Barta's bound for the Heisenberg model on a 12-site fragment of the simple cubic lattice

For 12 spins 1/2, H = Σ Sᵢ·Sⱼ over 15 bonds: 1–6, 2–3, 2–4, 2–7, 3–5, 4–5, 4–6, 4–9, 6–11, 7–9, 7–12, 8–9, 8–10, 9–11, 10–11. Bound the lowest energy E with total Sᶻ = 0, and the step from E to the lowest energy with Sᶻ = 1.

Bounds are rounded outwards (lower ones down, upper ones up) unless marked “about”. Errors and the step's range come from the printed bounds.

Rotating the sublattice {1,3,4,7,8,11} by π about z (Marshall) makes every exchange element −1/2, so E ≥ min Hψ/ψ for any ψ > 0 on the 924 configurations with 6 spins down. By Lieb–Mattis the ground state has spin (6 − 6)/2 = 0, so E is its energy. If a counts antiparallel bonds, ψ = 1 has Hψ/ψ = 3.75 − a. As a is at most 15 and averages 15×2×6×6/(12×11) = 90/11, −11.25 ≤ E ≤ −4.431.

Take ψ = tᵃ with t = 1.29. Exchanging an antiparallel bond's spins adds −½t^(the change in a) to the diagonal energy. The worst configuration at each a:
a | configurations | down spins of the worst | Hψ/ψ
15 | 2 | {1,3,4,7,8,11} | −3.75 − ½(4t⁻² + 2t⁻³ + 4t⁻⁴ + 4t⁻⁵ + t⁻⁶) ≥ −6.809
13 | 10 | {2,5,6,7,9,10} | −2.75 − ½(t² + t⁻¹ + 4t⁻² + 3t⁻³ + 3t⁻⁴ + t⁻⁵) ≥ −6.552
12 | 24 | {1,3,4,7,9,10} | −2.25 − ½(t + 3 + 2t⁻¹ + 4t⁻² + 2t⁻³) ≥ −6.838
11 | 52 | {2,5,6,7,8,10} | −1.75 − ½(t² + 2t + 1 + 2t⁻¹ + 4t⁻² + t⁻³) ≥ −6.583
10 | 106 | {1,4,5,7,9,10} | −1.25 − ½(t² + 3t + 4 + t⁻¹ + t⁻²) ≥ −6.706
9 | 196 | {1,3,7,8,9,11} | −0.75 − ½(t⁶ + 6 + 2t⁻¹) ≥ −6.830
8 | 200 | {1,4,5,7,8,9} | −0.25 − ½(t⁵ + 2t² + 2t + 3) ≥ −6.491
7 | 170 | {1,2,4,7,8,9} | 0.25 − ½(t⁵ + t³ + 3t² + t + 1) ≥ −6.251
6 | 118 | {2,4,6,7,9,11} | 0.75 − ½(2t⁴ + 2t³ + 2t²) ≥ −5.831
5 | 38 | {1,4,5,6,9,11} | 1.25 − ½(t⁵ + 2t³ + 2t²) ≥ −4.347
4 | 4 | {2,3,4,5,7,9} | 1.75 − ½(t⁵ + t³ + 2t²) ≥ −2.774
3 | 4 | {1…6} | 2.25 − ½(t⁶ + 2t⁴) ≥ −2.824
So E ≥ −6.838. Raising t worsens the row a = 9, and lowering it a = 12. Numerically, those values of a hold 12% and 18% of the true state's weight.

For comparison, H is the sum of the stars of 1, 2, 3 and 4 bonds around {1,3,4,7,8,11}, with the minima −(1 + 2)/4, −(2 + 2)/4, −(3 + 2)/4 and −(4 + 2)/4, so E ≥ −0.75 − 2×1 − 2×1.25 − 1.5 = −6.75.

The eigenvector certifies −6.08827 ≤ E ≤ −6.08826. Barta's and Rayleigh's bounds, each optimized, with parameters counted after symmetry and errors relative to that upper end:
  tᵃ (1 parameter): −6.836 (12%) and −5.735 (5.8%)
  a factor per bond (8 parameters): −6.466 (6.2%) and −5.939 (2.5%)
  + pairs at distance 2 (18 parameters): −6.368 (4.6%) and −6.036 (0.86%)
  + all pairs (30 parameters, 0.1 s): −6.265 (2.9%) and −6.065 (0.38%)
Rayleigh's best t is about 1.451, and at its unrounded value Barta's bound is about −9.1.

With 5 spins down, such functions give [−5.89, −5.675]. So by them alone the singlet–triplet gap lies between −5.89 + 6.065 = 0.175 and −5.675 + 6.265 = 0.59. That sector's eigenvector certifies [−5.69074, −5.69073], and the two eigenvectors narrow the difference to [0.39752, 0.39754].